A ground-state mean from energy bounds: an Ising model with transverse fields on some sites on a tetrahedron

Each site has a spin ½ with Pauli matrices X, Y, Z, and a string is a product of these. Enclose ⟨O⟩ in any ground state, for
  (a) H = −2Z₁Z₂ − 2Z₁Z₃ − 2Z₁Z₄ − 2Z₂Z₃ − 2Z₂Z₄ − 2Z₃Z₄ − X₂
    O = Z₁Z₂ + Z₁Z₃ + Z₁Z₄ + Z₂Z₃ + Z₂Z₄ + Z₃Z₄
  (b) H = −2Z₁Z₂ − 2Z₁Z₃ − 2Z₁Z₄ − 2Z₂Z₃ − 2Z₂Z₄ − 2Z₃Z₄ − X₄
    O = X₄

Bounds are rounded outwards (lower ones down, upper ones up). Percentages come from the rounded numbers as printed.

(a) For an upper bound, start from the uniform mixture with X₂ = Z₁Z₃ = Z₁Z₄ = 1. With c = cos θ and s = sin θ, U = exp(iθG/2) has U†PU = cP + i·sPG if P anticommutes with G. Apply U in turn for
  G = Y₂Z₄, c₁ = 3/5, s₁ = 4/5
  G = Y₂Z₃, c₂ = 15/17, s₂ = 8/17
Only products of the fixed strings have nonzero means in the starting state, so ⟨Z₁Z₂⟩ = ⟨Z₂Z₃⟩ = ⟨Z₂Z₄⟩ = s₁c₂ + c₁s₂ = 84/85, ⟨Z₁Z₃⟩ = ⟨Z₁Z₄⟩ = ⟨Z₃Z₄⟩ = 1, ⟨X₂⟩ = c₁c₂ − s₁s₂ = 13/85. This gives ⟨H⟩ = −2·(84/85) − 2 − 2 − 2·(84/85) − 2·(84/85) − 2 − 13/85 = −1027/85 ≤ −12.0823.

If K = H + λO has ⟨K⟩ ≥ L in every state, then in a ground state λ⟨O⟩ is at least L minus the trial energy.

For λ = 1/2, K = −(3/2)Z₁Z₂ − (3/2)Z₁Z₃ − (3/2)Z₁Z₄ − (3/2)Z₂Z₃ − (3/2)Z₂Z₄ − (3/2)Z₃Z₄ − X₂. On any set of mutually anticommuting strings P, Σ⟨P⟩² ≤ 1, because the operator Σ⟨P⟩P has the mean Σ⟨P⟩² and squares to that same number. These inequalities can be added with weights. The weighted sets
  1 × {Z₁Z₂, X₂}
  1 × {Z₁Z₃}
  1 × {Z₂Z₃, X₂}
  1 × {Z₁Z₄}
  1 × {Z₂Z₄, X₂}
  1 × {Z₃Z₄}
add up to ⟨Z₁Z₂⟩² + ⟨Z₁Z₃⟩² + ⟨Z₁Z₄⟩² + ⟨Z₂Z₃⟩² + ⟨Z₂Z₄⟩² + ⟨Z₃Z₄⟩² + 3⟨X₂⟩² ≤ 6. By Cauchy–Schwarz, with each squared coupling divided by its coefficient in that sum,
  ⟨K⟩² ≤ 6·((9/4)/1 + (9/4)/1 + (9/4)/1 + (9/4)/1 + (9/4)/1 + (9/4)/1 + 1/3) = 83,
so ⟨O⟩ ≥ (−√83 + 12.0823)/(1/2) ≥ 5.943.

For λ = −1/2, K = −(5/2)Z₁Z₂ − (5/2)Z₁Z₃ − (5/2)Z₁Z₄ − (5/2)Z₂Z₃ − (5/2)Z₂Z₄ − (5/2)Z₃Z₄ − X₂. The weighted sets
  1 × {Z₁Z₂, X₂}
  1 × {Z₁Z₃}
  1 × {Z₂Z₃, X₂}
  1 × {Z₁Z₄}
  1 × {Z₂Z₄, X₂}
  1 × {Z₃Z₄}
add up to ⟨Z₁Z₂⟩² + ⟨Z₁Z₃⟩² + ⟨Z₁Z₄⟩² + ⟨Z₂Z₃⟩² + ⟨Z₂Z₄⟩² + ⟨Z₃Z₄⟩² + 3⟨X₂⟩² ≤ 6. By Cauchy–Schwarz,
  ⟨K⟩² ≤ 6·((25/4)/1 + (25/4)/1 + (25/4)/1 + (25/4)/1 + (25/4)/1 + (25/4)/1 + 1/3) = 227,
so ⟨O⟩ ≤ (√227 − 12.0823)/(1/2) ≤ 5.969.

Hence 5.943 ≤ ⟨O⟩ ≤ 5.969, which is 0.22% of [−6, 6]. Numerically (uncertified) ⟨O⟩ ≈ 5.959.

(b) For an upper bound, start from the uniform mixture with Z₁Z₂ = Z₂Z₃ = X₄ = 1. Apply U in turn for
  G = Z₃Y₄, c₁ = 3/5, s₁ = 4/5
  G = Z₂Y₄, c₂ = 15/17, s₂ = 8/17
Then ⟨Z₁Z₂⟩ = ⟨Z₁Z₃⟩ = ⟨Z₂Z₃⟩ = 1, ⟨Z₁Z₄⟩ = ⟨Z₂Z₄⟩ = ⟨Z₃Z₄⟩ = s₁c₂ + c₁s₂ = 84/85, ⟨X₄⟩ = c₁c₂ − s₁s₂ = 13/85. This gives ⟨H⟩ = −2 − 2 − 2·(84/85) − 2 − 2·(84/85) − 2·(84/85) − 13/85 = −1027/85 ≤ −12.0823.

For λ = 1/2, K = −2Z₁Z₂ − 2Z₁Z₃ − 2Z₁Z₄ − 2Z₂Z₃ − 2Z₂Z₄ − 2Z₃Z₄ − (1/2)X₄. The weighted sets
  1 × {Z₁Z₂}
  1 × {Z₁Z₃}
  1 × {Z₂Z₃}
  1 × {Z₁Z₄, X₄}
  1 × {Z₂Z₄, X₄}
  1 × {Z₃Z₄, X₄}
add up to ⟨Z₁Z₂⟩² + ⟨Z₁Z₃⟩² + ⟨Z₁Z₄⟩² + ⟨Z₂Z₃⟩² + ⟨Z₂Z₄⟩² + ⟨Z₃Z₄⟩² + 3⟨X₄⟩² ≤ 6. By Cauchy–Schwarz,
  ⟨K⟩² ≤ 6·(4 + 4 + 4 + 4 + 4 + 4 + (1/4)/3) = 289/2,
so ⟨O⟩ ≥ (−√(289/2) + 12.0823)/(1/2) ≥ 0.122.

For λ = −1/2, K = −2Z₁Z₂ − 2Z₁Z₃ − 2Z₁Z₄ − 2Z₂Z₃ − 2Z₂Z₄ − 2Z₃Z₄ − (3/2)X₄. The weighted sets
  1 × {Z₁Z₂}
  1 × {Z₁Z₃}
  1 × {Z₂Z₃}
  1 × {Z₁Z₄, X₄}
  1 × {Z₂Z₄, X₄}
  1 × {Z₃Z₄, X₄}
add up to ⟨Z₁Z₂⟩² + ⟨Z₁Z₃⟩² + ⟨Z₁Z₄⟩² + ⟨Z₂Z₃⟩² + ⟨Z₂Z₄⟩² + ⟨Z₃Z₄⟩² + 3⟨X₄⟩² ≤ 6. By Cauchy–Schwarz,
  ⟨K⟩² ≤ 6·(4 + 4 + 4 + 4 + 4 + 4 + (9/4)/3) = 297/2,
so ⟨O⟩ ≤ (√(297/2) − 12.0823)/(1/2) ≤ 0.208.

Hence 0.122 ≤ ⟨O⟩ ≤ 0.208, which is 4.3% of [−1, 1]. Numerically ⟨O⟩ ≈ 0.164.